Uncertainty principles compared for a Coulomb-plus-linear potential in five dimensions

(a) A particle in five dimensions has H = −∇² + V with V = 4r − 1/r (ħ²/2m = 1). E₀ is its lowest energy. Find which inequalities for the kinetic energy T bound E₀, and how well.
(b) As in (a), with V = 4r − 4/r.

Bounds are rounded outwards (lower ones down, upper ones up). Gaps and percentages come from the rounded numbers as printed.

(a) The ground state has no node, so work among radial states. Here ∇²ψ = ψ″ + 4ψ′/r, with weight r⁴.

The radial field r^q has divergence (q + 4)r^(q − 1), so Cauchy–Schwarz gives 4T⟨r^(2q)⟩ ≥ (q + 4)²⟨r^(q − 1)⟩². The power means ⟨r^k⟩^(1/k) grow with k.

Hardy, q = −1. T ≥ (9/4)⟨1/r²⟩, so H ≥ U = 4r − 1/r + 9/(4r²), and
  r²(U − 26/5) = 4r³ − 26r²/5 − r + 9/4 = (r − 1)²(4r + 1) + (9/5)(r − 5/6)² ≥ 0
gives E₀ ≥ 26/5 = 5.2.

Coulomb, q = 0. With s = 1/⟨1/r⟩, T ≥ 4/s², while ⟨r⟩ ≥ s and ⟨1/r⟩ = 1/s. So ⟨H⟩ ≥ F = 4s − 1/s + 4/s², and
  s²(F − 337/50) = 4s³ − 337s²/50 − s + 4 = 4s(s − 6/5)² + (143/50)(s − 13/11)² + 3/550 ≥ 0
gives E₀ ≥ 337/50 = 6.74.

Heisenberg, q = 1. With s = √⟨r²⟩, T ≥ 25/(4s²). But ⟨r⟩ ≤ s and ⟨1/r⟩ ≥ 1/s point the wrong way for 4r and −1/r, so the minimum of 4s − 1/s + 25/(4s²), about 8.074, is not shown to be a bound. Numerically it lies above E₀.

Sharing T. A share α holds off the attraction, as αT − ⟨1/r⟩ ≥ −1/(16α) by q = 0, and the rest uses q = 1/2, with s = ⟨r⟩ and T ≥ 81/(16s²). The best share is near 0.14. For α = 1/6 the rest is at least F = 4s + 135/(32s²), and
  s²(F − 192/25) = 4s³ − 192s²/25 + 135/32 = (s − 5/4)²(4s + 7/10) + (81/50)(s − 25/18)² ≥ 0
gives E₀ ≥ −3/8 + 192/25 = 1461/200 > 7.30.

Upper bound. The mean energy of any trial state is at least E₀. The state ψ = e^(−a²r²/2) has ⟨rⁿ⁺²⟩/⟨rⁿ⟩ = (n + 5)/(2a²) and ⟨r⟩ = 8/(3√π·a), and kinetic energy 5a²/2. So ⟨H⟩ = 5a²/2 + 32/(3√π·a) − 4a/(3√π), which has a minimum near a = 1.12, and a = 9/8 gives E₀ ≤ 405/128 + 256/(27√π) − 3/(2√π) < 7.67.

So 7.30 ≤ E₀ ≤ 7.67, a gap of 12% of the kinetic energy (3.12). Numerically (uncertified) E₀ ≈ 7.634. On the same scale the lower bounds 5.20, 6.74 and 7.30 miss it by 78%, 29% and 11%, and the upper by 1.2%.

(b) Hardy, q = −1. T ≥ (9/4)⟨1/r²⟩, so H ≥ U = 4r − 4/r + 9/(4r²), and
  r²(U − 13/8) = 4r³ − 13r²/8 − 4r + 9/4 = 4r(r − 3/4)² + (35/8)(r − 5/7)² + 1/56 ≥ 0
gives E₀ ≥ 13/8 = 1.625.

Coulomb, q = 0. With s = 1/⟨1/r⟩, T ≥ 4/s², while ⟨r⟩ ≥ s and ⟨1/r⟩ = 1/s. So ⟨H⟩ ≥ F = 4s − 4/s + 4/s², and
  s²(F − 4) = 4s³ − 4s² − 4s + 4 = (s − 1)²(4s + 4) ≥ 0
gives E₀ ≥ 4.

Heisenberg, q = 1. With s = √⟨r²⟩, T ≥ 25/(4s²). But ⟨r⟩ ≤ s and ⟨1/r⟩ ≥ 1/s point the wrong way for 4r and −4/r, so the minimum of 4s − 4/s + 25/(4s²), about 5.799, is not shown to be a bound. Numerically it lies above E₀.

Sharing T. A share α holds off the attraction, as αT − 4⟨1/r⟩ ≥ −1/α by q = 0, and the rest uses q = 1/2, with s = ⟨r⟩ and T ≥ 81/(16s²). The best share is near 0.49. For α = 1/2 the rest is at least F = 4s + 81/(32s²), and
  s²(F − 97/15) = 4s³ − 97s²/15 + 81/32 = 4s(s − 9/8)² + (81/32)(s − 1)² + s²/480 ≥ 0
gives E₀ ≥ −2 + 97/15 = 67/15 > 4.466.

Upper bound. Take ψ = φ = r^(2/3) e^(−8r/3), so that ψ′/φ = 2/(3r) − 8/3. Averaging over the normalized φ², ⟨rⁿ⁺¹⟩/⟨rⁿ⟩ = (3n + 19)/16, so ⟨1/r²⟩ = 16/13, ⟨1/r⟩ = 1 and ⟨r⟩ = 19/16. Then
  kinetic = ⟨64/9 − 32/(9r) + 4/(9r²)⟩ = 64/9 − 32/9 + 64/117 = 160/39
  potential = ⟨4r − 4/r⟩ = 19/4 − 4 = 3/4
and E₀ ≤ 160/39 + 3/4 = 757/156 < 4.853.

So 4.466 ≤ E₀ ≤ 4.853, a gap of 8.9% of the kinetic energy (4.35). Numerically (uncertified) E₀ ≈ 4.8118. On the same scale the lower bounds 1.625, 4.000 and 4.466 miss it by 73%, 19% and 7.9%, and the upper by 0.95%.